Temple–Kato bounds from the top down for a particle on the 4-sphere

(a) A particle on the unit 4-sphere has H = −∇² + V with V = cos θ + cos²θ − cos³θ (ħ²/2m = 1), where θ is the angle from a pole. E₀ < E₁ < … are its levels among functions of θ alone. Starting from a crude lower bound on E₂, enclose E₁ and then E₀.
(b) As in (a), with V = 4 cos θ + cos²θ − cos³θ.

Bounds are rounded outwards (lower ones down, upper ones up), and energy variances are rounded up. Gaps and percentages come from the rounded numbers as printed.

(a) Here ∇²ψ = ψ″ + 3ψ′ cot θ, with weight sin³θ. With c = cos θ ∈ [−1, 1], V = −c³ + c² + c.

Without V, level n is n(n + 3). Since
  V + 1/5 = −c³ + c² + c + 1/5 = (c + 1/3)²(5/3 − c) + 2/135 ≥ 0
min–max gives E₂ ≥ 10 − 1/5 = 49/5.

Write η for a state's mean energy and σ² for its variance. For χ = 1/20 + c − c²/20, (H − 4)χ = c⁵/20 − 21c⁴/20 + 9c³/10 + 3c²/4 + c/20 − 1/10. Averaging over the normalized measure, ⟨cⁿ⁺²⟩/⟨cⁿ⟩ = (n + 1)/(n + 5) and odd moments vanish, so ⟨c²⟩ = 1/5, ⟨c⁴⟩ = 3/35, ⟨c⁶⟩ = 1/21, ⟨c⁸⟩ = 1/33 and ⟨c¹⁰⟩ = 3/143. Then
  ‖χ‖² = ⟨c⁴/400 − c³/10 + 199c²/200 + c/10 + 1/400⟩ = 3/14000 + 199/1000 + 1/400 = 353/1750
  (χ, (H − 4)χ) = ⟨−c⁷/400 + 41c⁶/400 − 437c⁵/400 + 81c⁴/100 + 317c³/400 + 37c²/400 − 39c/400 − 1/200⟩ = 41/8400 + 243/3500 + 37/2000 − 1/200 = 461/5250
  ‖(H − 4)χ‖² = ⟨c¹⁰/400 − 21c⁹/200 + 477c⁸/400 − 363c⁷/200 − 19c⁶/25 + 247c⁵/200 + 69c⁴/80 − 21c³/200 − 59c²/400 − c/100 + 1/100⟩ = 3/57200 + 159/4400 − 19/525 + 207/2800 − 59/2000 + 1/100 = 40861/750750
so η₁ = 4 + (461/5250)/(353/1750) = 4697/1059 and σ₁² = (40861/750750)/(353/1750) − (461/1059)² < 0.0804. As (H − E₁)(H − 49/5) ≥ 0, E₁ ≥ 4697/1059 − 0.0804/(49/5 − 4697/1059) > 4.4203.

Now E₁ ≥ 13/3 serves in Temple's inequality for the lowest level. For ψ = 1 − c/10 − c²/10, Hψ = c⁵/10 − 6c³/5 − c²/10 + 3c/5 + 1/5. With the same moments,
  ‖ψ‖² = ⟨c⁴/100 + c³/50 − 19c²/100 − c/5 + 1⟩ = 3/3500 − 19/500 + 1 = 337/350
  (ψ, Hψ) = ⟨−c⁷/100 − c⁶/100 + 11c⁵/50 + 13c⁴/100 − 5c³/4 − 9c²/50 + 29c/50 + 1/5⟩ = −1/2100 + 39/3500 − 9/250 + 1/5 = 131/750
  ‖Hψ‖² = ⟨c¹⁰/100 − 6c⁸/25 − c⁷/50 + 39c⁶/25 + 7c⁵/25 − 143c⁴/100 − 3c³/5 + 8c²/25 + 6c/25 + 1/25⟩ = 3/14300 − 2/275 + 13/175 − 429/3500 + 8/125 + 1/25 = 487/10010
so η = (131/750)/(337/350) = 917/5055 and σ² = (487/10010)/(337/350) − (917/5055)² < 0.0177. Thus E₀ ≥ 917/5055 − 0.0177/(13/3 − 917/5055) > 0.1771.

Since E₀ ≤ 917/5055, also (H − 917/5055)(H − E₁) ≥ 0, and χ gives Kato's E₁ ≤ 4697/1059 + 0.0804/(4697/1059 − 917/5055) < 4.4543.

So 0.1771 ≤ E₀ ≤ 0.1815, a gap of 1.2% of the zero-point energy (0.365). Numerically (uncertified) E₀ ≈ 0.17977. On the same scale the lower bound misses it by 0.73%, and the upper by 0.47%. The interval 4.4203 ≤ E₁ ≤ 4.4543, around the numerical 4.43490, is 0.80% of the numerical spacing.

(b) With c = cos θ ∈ [−1, 1], V = −c³ + c² + 4c.

Without V, level n is n(n + 3). Since
  V + 17/8 = −c³ + c² + 4c + 17/8 = (c + 5/6)²(8/3 − c) + (c/4 + 59/216) ≥ 0
min–max gives E₂ ≥ 10 − 17/8 = 63/8.

For χ = 1/4 + c − c²/2, (H − 5)χ = c⁵/2 − 3c⁴/2 − 5c³/4 + 7c²/4 − 1/4. Averaging over the normalized measure, ⟨cⁿ⁺²⟩/⟨cⁿ⟩ = (n + 1)/(n + 5) and odd moments vanish, so ⟨c²⟩ = 1/5, ⟨c⁴⟩ = 3/35, ⟨c⁶⟩ = 1/21, ⟨c⁸⟩ = 1/33 and ⟨c¹⁰⟩ = 3/143. Then
  ‖χ‖² = ⟨c⁴/4 − c³ + 3c²/4 + c/2 + 1/16⟩ = 3/140 + 3/20 + 1/16 = 131/560
  (χ, (H − 5)χ) = ⟨−c⁷/4 + 5c⁶/4 − 3c⁵/4 − 5c⁴/2 + 23c³/16 + 9c²/16 − c/4 − 1/16⟩ = 5/84 − 3/14 + 9/80 − 1/16 = −11/105
  ‖(H − 5)χ‖² = ⟨c¹⁰/4 − 3c⁹/2 + c⁸ + 11c⁷/2 − 59c⁶/16 − 37c⁵/8 + 61c⁴/16 + 5c³/8 − 7c²/8 + 1/16⟩ = 3/572 + 1/33 − 59/336 + 183/560 − 7/40 + 1/16 = 1189/16016
so η₁ = 5 + (−11/105)/(131/560) = 1789/393 and σ₁² = (1189/16016)/(131/560) − (176/393)² < 0.117. As (H − E₁)(H − 63/8) ≥ 0, E₁ ≥ 1789/393 − 0.117/(63/8 − 1789/393) > 4.5169.

Now E₁ ≥ 9/2 serves in Temple's inequality for the lowest level. For ψ = 1 − 5c/6 + c²/6, Hψ = −c⁵/6 + c⁴ − 7c³/6 − 2c²/3 + 2c/3 − 1/3. With the same moments,
  ‖ψ‖² = ⟨c⁴/36 − 5c³/18 + 37c²/36 − 5c/3 + 1⟩ = 1/420 + 37/180 + 1 = 761/630
  (ψ, Hψ) = ⟨−c⁷/36 + 11c⁶/36 − 43c⁵/36 + 67c⁴/36 − c³/2 − 23c²/18 + 17c/18 − 1/3⟩ = 11/756 + 67/420 − 23/90 − 1/3 = −56/135
  ‖Hψ‖² = ⟨c¹⁰/36 − c⁹/3 + 25c⁸/18 − 19c⁷/9 − 7c⁶/36 + 3c⁵ − 16c⁴/9 − c³/9 + 8c²/9 − 4c/9 + 1/9⟩ = 1/1716 + 25/594 − 1/108 − 16/105 + 8/45 + 1/9 = 7654/45045
so η = (−56/135)/(761/630) = −784/2283 and σ² = (7654/45045)/(761/630) − (784/2283)² < 0.0228. Thus E₀ ≥ −784/2283 − 0.0228/(9/2 + 784/2283) > −0.3482.

Since E₀ ≤ −784/2283, also (H + 784/2283)(H − E₁) ≥ 0, and χ gives Kato's E₁ ≤ 1789/393 + 0.117/(1789/393 + 784/2283) < 4.5761.

So −0.3482 ≤ E₀ ≤ −0.3434, a gap of 0.28% of the zero-point energy (1.72). Numerically (uncertified) E₀ ≈ −0.34538. On the same scale the lower bound misses it by 0.16%, and the upper by 0.12%. The interval 4.5169 ≤ E₁ ≤ 4.5761, around the numerical 4.53952, is 1.2% of the numerical spacing.